Onsager's lower bound for Cn³⁺

The copernicium ion Cn³⁺ has 109 electrons and a fixed nucleus, with H = Σᵢ(−½∇ᵢ² − 112/rᵢ) + W (continuum, nonrelativistic, atomic units), where W sums 1/rᵢⱼ over 5886 pairs. Bound its lowest energy E by replacing W with a one-electron potential.

Bounds are rounded outwards (lower ones down, upper ones up). Gaps and percentages come from the printed numbers.

The Hartree–Fock determinant [Rn] 5f¹⁴ 6d⁹ ²D gives E ≤ −40935. Its repulsion, 15054, is a spherical Hartree energy of 15649 less X = 595 for exchange and self-interaction. Dropping W leaves hydrogenic shells with 2, 8, 18, 32 and 49 electrons, so E ≥ −112²(2/2 + 8/8 + 18/18 + 32/32 + 49/50) ≥ −62470.

Smear each electron into a unit cloud ∝ exp(−|x − xᵢ|²/s²). By Newton's theorem two clouds repel by at most 1/rᵢⱼ, and the 109 clouds minus any screening charge σ have positive Coulomb energy, a square that we drop. If σ is a sum of Gaussians with charges q and radii a,

W ≥ Σᵢu(rᵢ) − D,  u(r) = Σq erf(r/√(a² + s²))/r − 1/(√(2π)s),  D = ΣΣqq′/√(π(a² + a′²)).

The electrons are now independent, so E is at least the sum of the 109 lowest levels of −½∇² − 112/r + u, less D. One Gaussian, with q = 80.3, a = 0.19 and s = 0.049, makes u = 80.3 erf(r/√0.038501)/r − 1/(0.049√(2π)) and D = 80.3²/(0.19√(2π)) ≤ 13539.04. Sturm counts bound the levels from below, per electron: 1s² −5819.33, 2s² −1127.31, 2p⁶ −1123.69, 3s² −302.13, 3p⁶ −295.39, 3d¹⁰ −281.17, 4s² −93.10, 4p⁶ −86.98, 4d¹⁰ −73.73, 4f¹⁴ −50.81, 5s² −49.11, 5p⁶ −46.55, 5d¹⁰ −41.47, 5f¹⁴ −34.01, 6s² −32.73, 6p⁶ −31.47, 6d⁹ −28.98, so E ≥ −29763.90 − 13539.04 ≥ −43303.

Mean radii run from 0.013 to 1.6, so let each electron take, at each r, the allowed s that makes u largest. Each row refits the parameters (the first four rows start from the later ones), and its gap is measured from −40935.

Gaussians in σ | total charge | allowed widths | E ≥ | gap | gap/X | seconds
1 | 80.3 | 0.049 | −43303 | 2368 | 3.98 | 0.9
6 | 108.94 | 0.039 | −42279 | 1344 | 2.26 | 0.9
6 | 108.96 | 0.023, 0.086 | −41783 | 848 | 1.43 | 1
6 | 109.1 | 0.017, 0.046, 0.15 | −41647 | 712 | 1.20 | 1
1 | 79.2 | all | −42883 | 1948 | 3.27 | 0.9
2 | 98.5 | all | −41730 | 795 | 1.34 | 1
3 | 105.4 | all | −41548 | 613 | 1.03 | 2
4 | 106.5 | all | −41522 | 587 | 0.987 | 3
5 | 108.4 | all | −41516 | 581 | 0.976 | 3
6 | 108.6 | all | −41515 | 580 | 0.975 | 3

Of the first row's gap, more Gaussians alone remove 43%, free widths alone 18%, and both 76%.

With the single width 0.039, (q, a) = (0.64, 0.033), (3.7, 0.047), (13, 0.074), (33.4, 0.18), (37, 0.48), (21.2, 1.2) gives D ≤ 14874.19 and, per electron, the lower bounds 1s² −5717.40, 2s² −1057.91, 2p⁶ −1045.59, 3s² −287.73, 3p⁶ −276.55, 3d¹⁰ −251.27, 4s² −87.14, 4p⁶ −80.96, 4d¹⁰ −68.00, 4f¹⁴ −48.34, 5s² −28.89, 5p⁶ −26.11, 5d¹⁰ −20.70, 5f¹⁴ −13.62, 6s² −13.59, 6p⁶ −12.67, 6d⁹ −11.22, so E ≥ −27404.72 − 14874.19 ≥ −42279.

The last row's (q, a) = (1.4, 0.012), (5, 0.033), (12.3, 0.078), (31.3, 0.18), (37.3, 0.47), (21.3, 1.1) gives D ≤ 15510.37 (the unrounded sum of self-energies near 65.2, 302, 774, 2171, 1181, 165 and cross terms near 225, 246, 274, 125, 30.6, 819, 965, 447, 109, 2214, 1087, 268, 2618, 675, 749). At a few radii, with one term for each Gaussian and the smeared electron's self-energy last, adding the terms as rounded:

r | best s | u(r) | screened charge 112 − ru
0.01 | 0.0096 | 90 + 160 + 176 + 196 + 90 + 22 − 42 = 692 | 105.1
0.03 | 0.015 | 45 + 126 + 167 + 194 + 89 + 22 − 27 = 616 | 93.5
0.1 | 0.033 | 14.0 + 49.9 + 111.3 + 175.4 + 88.0 + 21.8 − 12.1 = 448.3 | 67.2
0.3 | 0.081 | 4.7 + 16.7 + 41.0 + 101.0 + 77.9 + 21.3 − 4.9 = 257.7 | 34.7
1 | 0.29 | 1.40 + 5.00 + 12.30 + 31.30 + 36.91 + 16.75 − 1.38 = 102.28 | 9.7
3 | 1.1 | 0.47 + 1.67 + 4.10 + 10.43 + 12.43 + 7.05 − 0.36 = 35.79 | 4.6

Its lowest levels, beside those of the bare nucleus:

subshell | electrons | −112²/2n² | level ≥ | running sum
1s | 2 | −6272 | −5594.98 | −11189.96
2s | 2 | −1568 | −1018.69 | −13227.34
2p | 6 | −1568 | −994.43 | −19193.92
3s | 2 | −697 | −278.04 | −19750.00
3p | 6 | −697 | −265.12 | −21340.72
3d | 10 | −697 | −240.34 | −23744.12
4s | 2 | −392 | −80.68 | −23905.48
4p | 6 | −392 | −74.17 | −24350.50
4d | 10 | −392 | −61.73 | −24967.80
4f | 14 | −392 | −44.06 | −25584.64
5s | 2 | −251 | −21.29 | −25627.22
5p | 6 | −251 | −18.39 | −25737.56
5d | 10 | −251 | −13.01 | −25867.66
5f | 14 | −251 | −6.03 | −25952.08
6s | 2 | −174 | −4.85 | −25961.78
6p | 6 | −174 | −3.83 | −25984.76
6d | 9 | −174 | −2.18 | −26004.38

So E ≥ −26004.38 − 15510.37 ≥ −41515, and the gap of 580 is 1.4% of the upper bound's size and 3.9% of the repulsion. Deleting each Gaussian in turn, without refitting, costs 69, 412, 1318, 3834, 1849 and 195.

Evaluating each step in the determinant splits the gap (uncertified):

source | first row | last row
smearing | 858 | 251
square: clouds about their spherical mean | 521 | 322
square: that mean minus σ | 845 | 2
the rest: orbital relaxation, mesh and rounding | 144 | 5

The hole energy, u minus the potential of σ, stands in for exchange. Per electron:

orbital | ⟨r⟩ | s there | exchange | hole energy | ratio
1s | 0.013 | 0.010 | −39.7 | −60.4 | 1.5
2s | 0.056 | 0.022 | −16.9 | −29.2 | 1.7
2p | 0.047 | 0.020 | −16.9 | −32.3 | 1.9
3s | 0.14 | 0.042 | −8.99 | −16.2 | 1.8
3p | 0.13 | 0.040 | −8.87 | −17.1 | 1.9
3d | 0.11 | 0.035 | −8.76 | −18.1 | 2.1
4s | 0.28 | 0.076 | −4.96 | −9.06 | 1.8
4p | 0.28 | 0.076 | −4.81 | −9.26 | 1.9
4d | 0.27 | 0.073 | −4.56 | −9.43 | 2.1
4f | 0.25 | 0.068 | −4.22 | −9.61 | 2.3
5s | 0.55 | 0.15 | −2.63 | −4.87 | 1.9
5p | 0.57 | 0.15 | −2.48 | −4.81 | 1.9
5d | 0.60 | 0.16 | −2.18 | −4.56 | 2.1
5f | 0.68 | 0.18 | −1.65 | −3.99 | 2.4
6s | 1.2 | 0.36 | −1.03 | −2.10 | 2.0
6p | 1.3 | 0.39 | −0.901 | −1.93 | 2.1
6d | 1.6 | 0.51 | −0.625 | −1.50 | 2.4

Summed over the determinant's electrons, hole energies overshoot exchange by 41, 117, 157, 159, 75 and 16 in shells n = 1, 2, 3, 4, 5 and 6. The gap is 333 times the 6d orbital's binding energy, 1.74, far too coarse for ionization energies.